H₅⁴⁺ as a bow tie, lowest π state: a lower bound from the local energy, built term by term

An electron moves around these fixed nuclei, with positions (x, y, z) in bohr:
  1: charge 1 at (0, 0, 0)
  2: charge 1 at (6.96, 3.2, 0)
  3: charge 1 at (6.96, −3.2, 0)
  4: charge 1 at (−6.96, 3.2, 0)
  5: charge 1 at (−6.96, −3.2, 0)
E is the lowest level that is odd in z. In atomic units, without the constant repulsion between the nuclei, H = −∇²/2 + V, where V is the sum over the nuclei of −(charge)/(distance from the nucleus). The lowest such state is χ = z times a positive function, as it has no nodes beyond those that its symmetry forces. Since ∇²χ = 0, ∇²(χf) = χΔf, where Δf = ∇²f + 2∇χ·∇f/χ.
A variational calculation with many Gaussians gives E ≈ −0.6177 (computed). The task is to prove a lower bound without a basis set.

Terms that are alike share a coefficient, and are written as sums:
  Σ is over all the nuclei
  Σ_A is over nucleus 1
  Σ_B is over nuclei 2, 3, 4 and 5
  Σ_K is over the pairs (2, 3) and (4, 5), 6.4 apart
  Σ_L is over the pairs (1, 2), (1, 3), (1, 4) and (1, 5), 7.7 apart
  Σ_T is over the triples (1, 2, 3) and (1, 4, 5)
Inside a sum, a, b and d are the electron's distances from the first, second and third nucleus. So |∇a| = 1 and Δa = 4/a, and c = ∇a·∇b is the cosine of the angle between the directions to the two nuclei. Also r² = x² + y² + z².

The local energy of φ = χ exp(−S) is
  W = Hφ/φ = V + ΔS/2 − |∇S|²/2.
For any state ψ of this symmetry, integration by parts gives ⟨ψ|H − W|ψ⟩ = ∫|∇ψ − ψ∇φ/φ|²/2 ≥ 0, so E ≥ inf W (Barta's inequality). Here S must be finite inside the region. It may have cusps, but no kink across a surface, which would add a delta function to W. W is concave in the coefficients of S, so optimizing them is a convex problem with one constraint for each configuration, and only a few constraints are active. Adding a multiple of f to S changes W at the rate Δf/2 − ∇S·∇f. It can raise the best bound by at most its coefficient times the sum of these rates, weighted by the active constraints' Lagrange multipliers. Limits are for ε → 0⁺. Where W diverges, the constraint is that its leading coefficient is not negative, and the rates are those of that coefficient. The rates use the printed coefficients. Multipliers and optimized values are only computed. The multipliers add up to 1, apart from those where W diverges, and negligible ones are left out. “Proved” means that W ≥ the bound was verified for all configurations by interval arithmetic on boxes, with 1/r as a coordinate far away, and with each pole bounded through its coefficient. Proved bounds are rounded down, and the gaps and their percentages come from the bounds and E as printed.

Start with S = α Σ_A(a) + β Σ_B(a), a product of orbitals on all the nuclei. W's poles at the nuclei must not be negative, so α ≥ 1/2 and β ≥ 1/2. But far away all the ∇a are parallel, so |∇S|² tends to at least 25/4, and the best bound is only −25/8. S needs each cusp only near its own nucleus.

Each new term comes from a scan of simple ones, with additive constants sized from the variational calculation. Every candidate in turn is added, with all the coefficients roughly optimized, and one is picked by how close its bound comes to the computed E, with a penalty for a long formula. The other candidates shown are sampled afterwards, favouring those that gain, but leaving out any that beat it or nearly tie. Pairs of the candidates shown are tried too, though some may be skipped. A pair is kept only if it looks clearly better than those tried that include the term picked and have no tiny coefficient. The search also tries dropping a term that it added earlier. These tries are reported only when they are adopted.

Round 1. About 140 candidates are tried for a term γf, including these:
  f = Σ_T(abd/(a + b + d)³).
  f = Σ_A(ln(30 + a²)), Δf = Σ_A(10/(30 + a²) − 4a²/(30 + a²)²).
  f = ln(2 Σ_A(exp(−0.4a)) + Σ_B(exp(−0.4a))).
  f = Σ_L(b/(3 + a)), Δf = Σ_L(4/(b(3 + a)) − 4b/(a(3 + a)²) − 2c/(3 + a)² + 2b/(3 + a)³).
  f = 1/(3 + r²), Δf = 8r²/(3 + r²)³ − 10/(3 + r²)².
With all the coefficients optimized again:
  f | best γ | bound
  Σ_T(abd/(a + b + d)³) | 34 | −0.745
  Σ_A(ln(30 + a²)) | no gain (meaning under about 1% of what is left to gain)
  ln(2 Σ_A(exp(−0.4a)) + Σ_B(exp(−0.4a))) | −1.4 | −0.629
  Σ_L(b/(3 + a)) | −1.3 | −0.809
  1/(3 + r²) | no gain
Keep ln(2 Σ_A(exp(−0.4a)) + Σ_B(exp(−0.4a))), so that S = α Σ_A(a) + β Σ_B(a) + γ ln(2 Σ_A(exp(−0.4a)) + Σ_B(exp(−0.4a))).
With γ = −1.4, β = 0.095 and α = −0.012, E ≥ −0.63 is proved, which leaves a gap of 0.012 to the computed E.
At the optimum, the active constraints are:
  (1) (3.4, 0, 2.9), 4.5 from nucleus 1: multiplier 0.86
  (2) (10.6, 0, 0), 4.8 from nuclei 2 and 3: multiplier 0.14
  (3) (ε, 0, 0), on nucleus 1: εW → 2α − 0.732γ − 1 (to three digits), multiplier 0.035

Round 2. About 140 candidates are tried for a term δf, including these:
  f = x²y²/(10 + r²)³, Δf = 2x²/(10 + r²)³ + 2y²/(10 + r²)³ − 78x²y²/(10 + r²)⁴ + 48r²x²y²/(10 + r²)⁵.
  f = ln(Σ(exp(−a))), for which, with m for the sum, ∇m = Σ((−exp(−a))∇a), Δm = Σ((1 − 4/a) exp(−a)) and Δf = Δm/m − |∇m|²/m².
  f = z²/(30 + r²)², Δf = 6/(30 + r²)² − 36z²/(30 + r²)³ + 24r²z²/(30 + r²)⁴.
  f = ln(1.5 Σ_A(exp(−0.5a)) + Σ_B(exp(−0.5a))).
  f = x²y²/(30 + r²)³, Δf = 2x²/(30 + r²)³ + 2y²/(30 + r²)³ − 78x²y²/(30 + r²)⁴ + 48r²x²y²/(30 + r²)⁵.
  f = Σ_K(ab/(a + b)), Δf = Σ_K(4a/(b(a + b)) + 4b/(a(a + b)) + 2c/(a + b) − 2a(3 + c)/(a + b)² − 2b(3 + c)/(a + b)² + 4ab(1 + c)/(a + b)³).
  f = Σ_T(abd/(a + b + d)³).
With all the coefficients optimized again:
  f | rates at (1), (2), (3) | weighted sum | best δ | bound
  x²y²/(10 + r²)³ | 0.00043, 0.000061, 0 | 0.00038 | 2.8 | −0.6289
  ln(Σ(exp(−a))) | 0.21, 0.37, −2.0 | 0.16 | 0.038 | −0.6273
  z²/(30 + r²)² | −0.00024, 0.00015, 0 | −0.00019 | −2.5 | −0.6296
  ln(1.5 Σ_A(exp(−0.5a)) + Σ_B(exp(−0.5a))) | 0.030, 0.14, −0.95 | 0.012 | 0.64 | −0.6256
  x²y²/(30 + r²)³ | 0.000093, 0.000039, 0 | 0.000085 | 27 | −0.6277
  Σ_K(ab/(a + b)) | 0.027, −0.44, 0 | −0.038 | −0.088 | −0.6270
  Σ_T(abd/(a + b + d)³) | −0.0018, −0.00057, 0.065 | 0.00065 | 0.93 | −0.6295
Keep ln(1.5 Σ_A(exp(−0.5a)) + Σ_B(exp(−0.5a))), so that S = α Σ_A(a) + β Σ_B(a) + γ ln(2 Σ_A(exp(−0.4a)) + Σ_B(exp(−0.4a))) + δ ln(1.5 Σ_A(exp(−0.5a)) + Σ_B(exp(−0.5a))).
With δ = 0.6, γ = −2.19, β = 0.088 and α = −0.016, E ≥ −0.6258 is proved, which leaves a gap of 0.0081.
At the optimum, the active constraints are:
  (1) (0, 0, 3), 3.0 from nucleus 1: multiplier 0.72
  (2) (4.6, 0, 2.6), 4.8 from nuclei 2 and 3: multiplier 0.2
  (3) (9.6, 3.2, 0), 2.6 from nucleus 2: multiplier 0.08
  (4) (ε, 0, 0), on nucleus 1: εW → 2α − 0.732γ − 0.945δ − 1 (to three digits), multiplier 0.0046

Round 3. About 140 candidates are tried for a term ηf, including these:
  f = Σ_L(ln(a + b)), Δf = Σ_L(4/(a(a + b)) + 4/(b(a + b)) − 2(1 + c)/(a + b)²).
  f = Σ_A(a²/(10 + a)), Δf = Σ_A(10/(10 + a) − 8a/(10 + a)² + 2a²/(10 + a)³).
  f = x²y²/(10 + r²)², Δf = 2x²/(10 + r²)² + 2y²/(10 + r²)² − 52x²y²/(10 + r²)³ + 24r²x²y²/(10 + r²)⁴.
  f = ln(Σ(exp(−0.4a))), for which, with m for the sum, ∇m = Σ((−0.4 exp(−0.4a))∇a), Δm = Σ((0.16 − 1.6/a) exp(−0.4a)) and Δf = Δm/m − |∇m|²/m².
  f = ln(Σ(1/(20 + a)²)), for which, with m for the sum, ∇m = Σ((−2/(20 + a)³)∇a), Δm = Σ(6/(20 + a)⁴ − 8/(a(20 + a)³)) and Δf = Δm/m − |∇m|²/m².
  f = Σ_A(ln(3 + a²)), Δf = Σ_A(10/(3 + a²) − 4a²/(3 + a²)²).
With all the coefficients optimized again:
  f | rates at (1), (2), (3), (4) | weighted sum | best η | bound
  Σ_L(ln(a + b)) | −0.015, 0.021, −0.22, 1.0 | −0.020 | −0.15 | −0.6235
  Σ_A(a²/(10 + a)) | 0.069, 0.037, −0.46, 0 | 0.020 | 0.038 | −0.6251
  x²y²/(10 + r²)² | 0, 0.015, −0.0021, 0 | 0.0028 | 0.14 | −0.6252
  ln(Σ(exp(−0.4a))) | 0.012, −0.020, 0.047, −0.67 | 0.0053 | 0.11 | −0.6252
  ln(Σ(1/(20 + a)²)) | 0.00094, −0.0060, 0.023, −0.065 | 0.0010 | 0.99 | −0.6248
  Σ_A(ln(3 + a²)) | −0.013, −0.021, −0.13, 0 | −0.024 | −0.070 | −0.6246
Keep Σ_L(ln(a + b)), so that S = α Σ_A(a) + β Σ_B(a) + γ ln(2 Σ_A(exp(−0.4a)) + Σ_B(exp(−0.4a))) + δ ln(1.5 Σ_A(exp(−0.5a)) + Σ_B(exp(−0.5a))) + η Σ_L(ln(a + b)).
With η = −0.15, δ = 1.3, γ = −3.33, β = 0.0864 and α = −0.025, E ≥ −0.6239 is proved, which leaves a gap of 0.0062.
At the optimum, the active constraints are:
  (1) (5, 1, 2.9), 4.1 from nucleus 2: multiplier 0.45
  (2) (0, 0, 3.3), 3.3 from nucleus 1: multiplier 0.42
  (3) (4.5, 0, 0), 4.0 from nuclei 2 and 3: multiplier 0.07
  (4) (11.4, 3.7, 0), 4.5 from nucleus 2: multiplier 0.06
  (5) (ε, 0, 0), on nucleus 1: εW → 2α − 0.732γ − 0.945δ + 1.04η − 1 (to three digits), multiplier 0.027

Round 4. About 120 candidates are tried for a term ζf, including these:
  f = Σ_K(ab/(a + b)).
  f = z²/(30 + r²), Δf = 6/(30 + r²) − 18z²/(30 + r²)² + 8r²z²/(30 + r²)³.
  f = Σ_K((a − b)²), Δf = Σ_K(20 − 8a/b − 8b/a − 4c).
  f = x²y²/(30 + r²)³.
With all the coefficients optimized again:
  f | rates at (1), (2), (3), (4), (5) | weighted sum | best ζ | bound
  Σ_K(ab/(a + b)) | 0.0059, −0.024, 0.22, −0.63, 0 | −0.030 | −0.059 | −0.6220
  z²/(30 + r²) | −0.00023, −0.052, 0.060, 0.017, 0 | −0.017 | −0.035 | −0.6230
  Σ_K((a − b)²) | 1.5, 1.2, 2.8, 0.49, 0 | 1.4 | 0.00095 | −0.6223
  x²y²/(30 + r²)³ | 0.000059, 0, 0.00016, 0.000012, 0 | 0.000038 | 23 | −0.6230
Keep Σ_K(ab/(a + b)), so that S = α Σ_A(a) + β Σ_B(a) + γ ln(2 Σ_A(exp(−0.4a)) + Σ_B(exp(−0.4a))) + δ ln(1.5 Σ_A(exp(−0.5a)) + Σ_B(exp(−0.5a))) + η Σ_L(ln(a + b)) + ζ Σ_K(ab/(a + b)).
With ζ = −0.06, η = −0.13, δ = 1, γ = −2.87, β = 0.102 and α = −0.009, E ≥ −0.6222 is proved, which leaves a gap of 0.0045.
At the optimum, the active constraints are:
  (1) (0, 0, 3.4), 3.4 from nucleus 1: multiplier 0.45
  (2) (0, 2.8, 0), 2.8 from nucleus 1: multiplier 0.26
  (3) (4.3, 1.4, 0), 3.2 from nucleus 2: multiplier 0.12
  (4) (10.7, 3.5, 0), 3.8 from nucleus 2: multiplier 0.11
  (5) (4.5, 1.1, 2), 3.8 from nucleus 2: multiplier 0.06
  (6) (ε, 0, 0), on nucleus 1: εW → 2α − 0.732γ − 0.945δ + 1.04η − 1 (to three digits), multiplier 0.0084

Round 5. About 110 candidates are tried for a term κf, including these:
  f = ln(0.5 Σ_A(exp(−0.4a)) + Σ_B(exp(−0.4a))).
  f = Σ_K((a − b)²).
  f = ln(Σ(1/(5 + a²))), for which, with m for the sum, ∇m = Σ((−2a/(5 + a²)²)∇a), Δm = Σ(8a²/(5 + a²)³ − 10/(5 + a²)²) and Δf = Δm/m − |∇m|²/m².
  f = Σ_A(a²/(3 + a)), Δf = Σ_A(10/(3 + a) − 8a/(3 + a)² + 2a²/(3 + a)³).
  f = 1/Σ(a), for which, with m for the sum, ∇m = Σ((1)∇a), Δm = Σ(4/a) and Δf = 2|∇m|²/m³ − Δm/m².
With all the coefficients optimized again:
  f | rates at (1), (2), (3), (4), (5), (6) | weighted sum | best κ | bound
  ln(0.5 Σ_A(exp(−0.4a)) + Σ_B(exp(−0.4a))) | 0.052, −0.012, −0.16, 0.14, −0.079, −0.58 | 0.0069 | 0.020 | −0.6219
  Σ_K((a − b)²) | 1.17, −3.03, 0.416, 0.351, 1.35, 0 | −0.092 | no gain
  ln(Σ(1/(5 + a²))) | 0.050, −0.0083, −0.11, 0.14, −0.037, 0 | 0.020 | 0.088 | −0.6211
  Σ_A(a²/(3 + a)) | 0.0051, 0.16, 0.26, −0.65, 0.11, 0 | 0.010 | no gain
  1/Σ(a) | 0.000209, −0.000289, −0.00105, 0.000909, −0.000405, −0.00213 | −0.000049 | −3.1 | −0.6219
Keep ln(Σ(1/(5 + a²))), so that S = α Σ_A(a) + β Σ_B(a) + γ ln(2 Σ_A(exp(−0.4a)) + Σ_B(exp(−0.4a))) + δ ln(1.5 Σ_A(exp(−0.5a)) + Σ_B(exp(−0.5a))) + η Σ_L(ln(a + b)) + ζ Σ_K(ab/(a + b)) + κ ln(Σ(1/(5 + a²))).
With κ = 0.09, ζ = −0.078, η = −0.09, δ = 0.9, γ = −2.762, β = 0.1085 and α = −0.0126, E ≥ −0.6212 is proved, which leaves a gap of 0.0035.
At the optimum, the active constraints with the largest multipliers are:
  (1) (4.7, 0, 3.8), 5.5 from nuclei 2 and 3: multiplier 0.47
  (2) (0, 2.1, 0), 2.1 from nucleus 1: multiplier 0.22
  (3) (0, 2.6, 0), 2.6 from nucleus 1: multiplier 0.11
  (4) (0, 0.1, 4.5), 4.5 from nucleus 1: multiplier 0.08

Round 6. About 110 candidates are tried for a term νf, including these:
  f = Σ_B(ln(1 + a)), Δf = Σ_B(4/(a(1 + a)) − 1/(1 + a)²).
  f = Σ_L(ln(3 + (a − b)²)), Δf = Σ_L(8(a − b)/(a(3 + (a − b)²)) − 8(a − b)/(b(3 + (a − b)²)) + 4(1 − c)/(3 + (a − b)²) + 8(a − b)²(c − 1)/(3 + (a − b)²)²).
  f = ln(Σ(1/(2 + a)²)), for which, with m for the sum, ∇m = Σ((−2/(2 + a)³)∇a), Δm = Σ(6/(2 + a)⁴ − 8/(a(2 + a)³)) and Δf = Δm/m − |∇m|²/m².
  f = Σ_L((a − b)³), Δf = Σ_L(−12a²/b + 48a + 12b²/a − 48b − 12ac + 12bc).
  f = Σ_B(ln(3 + a)), Δf = Σ_B(4/(a(3 + a)) − 1/(3 + a)²).
  f = x²/(30 + r²)², Δf = 2/(30 + r²)² − 36x²/(30 + r²)³ + 24r²x²/(30 + r²)⁴.
With all the coefficients optimized again:
  f | best ν | bound
  Σ_B(ln(1 + a)) | −0.049 | −0.6210
  Σ_L(ln(3 + (a − b)²)) | 0.00061 | −0.6210
  ln(Σ(1/(2 + a)²)) | 0.022 | −0.6210
  Σ_L((a − b)³) | no gain
  Σ_B(ln(3 + a)) | −0.13 | −0.6210
  x²/(30 + r²)² | 6.2 | −0.6204
Keep x²/(30 + r²)², so that S = α Σ_A(a) + β Σ_B(a) + γ ln(2 Σ_A(exp(−0.4a)) + Σ_B(exp(−0.4a))) + δ ln(1.5 Σ_A(exp(−0.5a)) + Σ_B(exp(−0.5a))) + η Σ_L(ln(a + b)) + ζ Σ_K(ab/(a + b)) + κ ln(Σ(1/(5 + a²))) + νx²/(30 + r²)².
With ν = 6, κ = 0.05, ζ = −0.117, η = −0.02, δ = 0.93, γ = −2.765, β = 0.1253 and α = −0.058, E ≥ −0.6205 is proved, which leaves a gap of 0.0028.

In all, S = −0.058 Σ_A(a) + 0.1253 Σ_B(a) − 2.765 ln(2 Σ_A(exp(−0.4a)) + Σ_B(exp(−0.4a))) + 0.93 ln(1.5 Σ_A(exp(−0.5a)) + Σ_B(exp(−0.5a))) − 0.02 Σ_L(ln(a + b)) − 0.117 Σ_K(ab/(a + b)) + 0.05 ln(Σ(1/(5 + a²))) + 6x²/(30 + r²)²
gives E ≥ −0.6205. The gap is 0.45% of the binding energy, −E.